Intermediate Hamiltonians for the Haken exciton potential

In the continuum in three dimensions, H = −½∇² + V(r) in atomic units, with V(r) = −(1 + 0.25(e^(−2r) + e^(−4r)))/r. Bound the lowest level E with ℓ = 0 and with ℓ = 1, by splitting off a solvable Coulomb Hamiltonian H₀ and projecting the rest on N functions. Errors, in brackets, are relative to the binding energy.

Bounds are rounded outwards (lower ones down, upper ones up), and the Sturmians' κ and Z in the safe direction. Errors come from the printed numbers.

Write H = H₀ + W with W > 0. By Cauchy–Schwarz, W ≥ Σ|i⟩(B⁻¹)ᵢⱼ⟨j| for any N functions, where Bᵢⱼ = ⟨i|1/W|j⟩. Bazley takes H₀'s lowest eigenstates, so the levels are bounded below by those of an N×N matrix, but capped at the first level of H₀ that is left out. Ritz's upper bound uses ⟨i|W|j⟩ in place of B⁻¹. Integrals and eigenvalues are enclosed in interval arithmetic, and errors are measured from the middle of a validated node count's interval. The tables give that matrix's lowest eigenvalue, the cap, and the resulting bounds.

For ℓ = 0, −0.61350687 < E < −0.61350686, and the next level is between −0.1366 and −0.1365. The base potential −1.5/r leaves W = 0.25(2 − e^(−2r) − e^(−4r))/r. H₀'s levels begin −9/8, −9/32 and −1/8, and its first two reduced radial functions are r e^(−3r/2) and (1 − 3r/4)r e^(−3r/4). In the first, ⟨1/W⟩ ≈ 2.21347, whose inverse 0.451779 replaces ⟨W⟩ = 669/1225 ≈ 0.546122. For N = 2, with normalized functions, B ≈ [[2.21347, −0.693525], [−0.693525, 8.02209]] and B⁻¹ ≈ [[0.464357, 0.0401446], [0.0401446, 0.128126]].
N | matrix's lowest | cap | lower | Ritz | lower, next level
1 | −0.6732 | −9/32 | −0.674 (9.9%) | −0.578 (5.8%) | −0.282 (107%)
2 | −0.6638 | −1/8 | −0.664 (8.2%) | −0.596 (2.9%) | −0.150 (9.8%)
3 | −0.6615 | −9/128 | −0.662 (7.9%) | −0.598 (2.5%) | −0.149 (9.1%)
4 | −0.6606 | −0.045 | −0.661 (7.7%) | −0.599 (2.4%) | −0.148 (8.4%)
6 | −0.6598 | −9/392 | −0.660 (7.6%) | −0.600 (2.2%) | −0.147 (7.7%)

Bound Coulomb states are not complete, but the Sturmians Sₙ, which are r e^(−κr) times Laguerre polynomials orthonormal in the weight 1/r, are. With a base −Z/r, they make H₀ + ½κ² diagonal, with entries κ(n + 1) − Z for n = 0, 1, …. Projecting W on Sₙ/r then proves E ≥ −½κ² if that diagonal plus B⁻¹ is positive, and no omitted entry is negative. Any Z ≥ 1.5 keeps W positive, and Z is taken about as large as the omitted entries allow. The Ritz column uses its own κ, at which −½κ² is its result. For N = 1, κ = 1.1113 and Z = 2.22 give the entries −1.1087 and 0.0026, and B⁻¹ ≈ 1.108757 lifts the first to 0.000057. For N = 2, κ = 1.10828 and Z = 3.3 give the entries −2.19172, −1.08344 and 0.02484. Then B ≈ [[0.45571053, 0.016105892], [0.016105892, 0.45207445]], and the sum [[0.00542194, −0.0782768], [−0.0782768, 1.13137]] has determinant 7.0×10⁻⁶.
N | κ | Z | lower | Sturmian Ritz | time
1 | 1.1113 | 2.22 | −0.6175 (0.65%) | −0.6050 (1.4%) | 30 ms
2 | 1.10828 | 3.3 | −0.61415 (0.10%) | −0.6111 (0.39%) | 0.1 s
3 | 1.10784 | 4.4 | −0.61366 (0.025%) | −0.61276 (0.12%) | 0.2 s
4 | 1.107743 | 5.5 | −0.613548 (0.0067%) | −0.61325 (0.042%) | 0.3 s
6 | 1.1077103 | 7.7 | −0.6135111 (0.00069%) | −0.613471 (0.0058%) | 0.5 s
From below, one Sturmian beats the best result with six bound states.

For ℓ = 1, −0.125912461 < E < −0.125912460, and the next level is between −0.05586 and −0.05585. With the base −1.5/r, H₀'s levels begin −9/32, −1/8 and −9/128, and its first two reduced radial functions are r²e^(−3r/4) and (1 − r/4)r²e^(−r/2). In the first, ⟨1/W⟩ ≈ 6.68975, whose inverse 0.149482 replaces ⟨W⟩ = 12923565/70306082 ≈ 0.183819. For N = 2, with normalized functions, B ≈ [[6.689754, −2.347647], [−2.347647, 16.67277]] and B⁻¹ ≈ [[0.157253, 0.0221423], [0.0221423, 0.0630958]].
N | matrix's lowest | cap | lower | Ritz | lower, next level
1 | −0.13177 | −1/8 | −0.1318 (4.7%) | −0.097 (23%) | −0.1250 (124%)
2 | −0.13108 | −9/128 | −0.1311 (4.1%) | −0.1219 (3.2%) | −0.0704 (26%)
3 | −0.13061 | −0.045 | −0.1307 (3.8%) | −0.1229 (2.4%) | −0.0580 (3.8%)
4 | −0.13039 | −1/32 | −0.1304 (3.6%) | −0.1233 (2.1%) | −0.0579 (3.7%)
6 | −0.13019 | −9/512 | −0.1302 (3.4%) | −0.1236 (1.8%) | −0.0578 (3.5%)

The deeper base −4/r, tuned for N = 6, has the levels −2, −8/9 and −0.5. In its lowest state, ⟨1/W⟩ ≈ 0.420333, whose inverse 2.37907 replaces ⟨W⟩ = 15215/5184 ≈ 2.93499. For N = 2, with normalized functions, B ≈ [[0.420333, −0.146258], [−0.146258, 1.04250]] and B⁻¹ ≈ [[2.50117, 0.350902], [0.350902, 1.00846]].
N | matrix's lowest | cap | lower | Ritz | lower, next level
1 | 0.3791 | −8/9 | −0.889 (606%) | 0.94 (847%) | −0.889 (1490%)
2 | −0.0890 | −0.5 | −0.500 (297%) | −0.068 (46%) | −0.500 (795%)
3 | −0.12467 | −0.32 | −0.320 (154%) | −0.1228 (2.5%) | −0.320 (473%)
4 | −0.126130 | −2/9 | −0.223 (77%) | −0.12566 (0.20%) | −0.223 (299%)
6 | −0.126138 | −1/8 | −0.12614 (0.18%) | −0.12567 (0.19%) | −0.1250 (124%)
The cap sets the lower bound on E at N = 1, 2, 3 and 4.

With Sturmians, the entries are κ(n + 2) − Z. For N = 1, κ = 0.50197 and Z = 1.5 give the entries −0.49606 and 0.00591, and B⁻¹ ≈ 0.4960646 lifts the first to 4.6×10⁻⁶. For N = 2, κ = 0.50186 and Z = 2 give the entries −0.99628, −0.49442 and 0.00744. Then B ≈ [[1.00370678, 0.00510527793], [0.00510527793, 1.00744355]], and the sum [[0.00005259, −0.005049], [−0.005049, 0.4982]] has determinant 7.1×10⁻⁷.
N | κ | Z | lower | Sturmian Ritz | time
1 | 0.50197 | 1.5 | −0.125987 (0.059%) | −0.125881 (0.025%) | 60 ms
2 | 0.50186 | 2 | −0.125932 (0.016%) | −0.125893 (0.015%) | 0.1 s
3 | 0.501837 | 2.5 | −0.1259202 (0.0061%) | −0.125900 (0.0099%) | 0.2 s
4 | 0.5018285 | 3 | −0.1259160 (0.0028%) | −0.1259046 (0.0062%) | 0.4 s
6 | 0.5018234 | 4 | −0.12591337 (0.00072%) | −0.1259094 (0.0024%) | 0.6 s
From below, one Sturmian beats the best result with six bound states.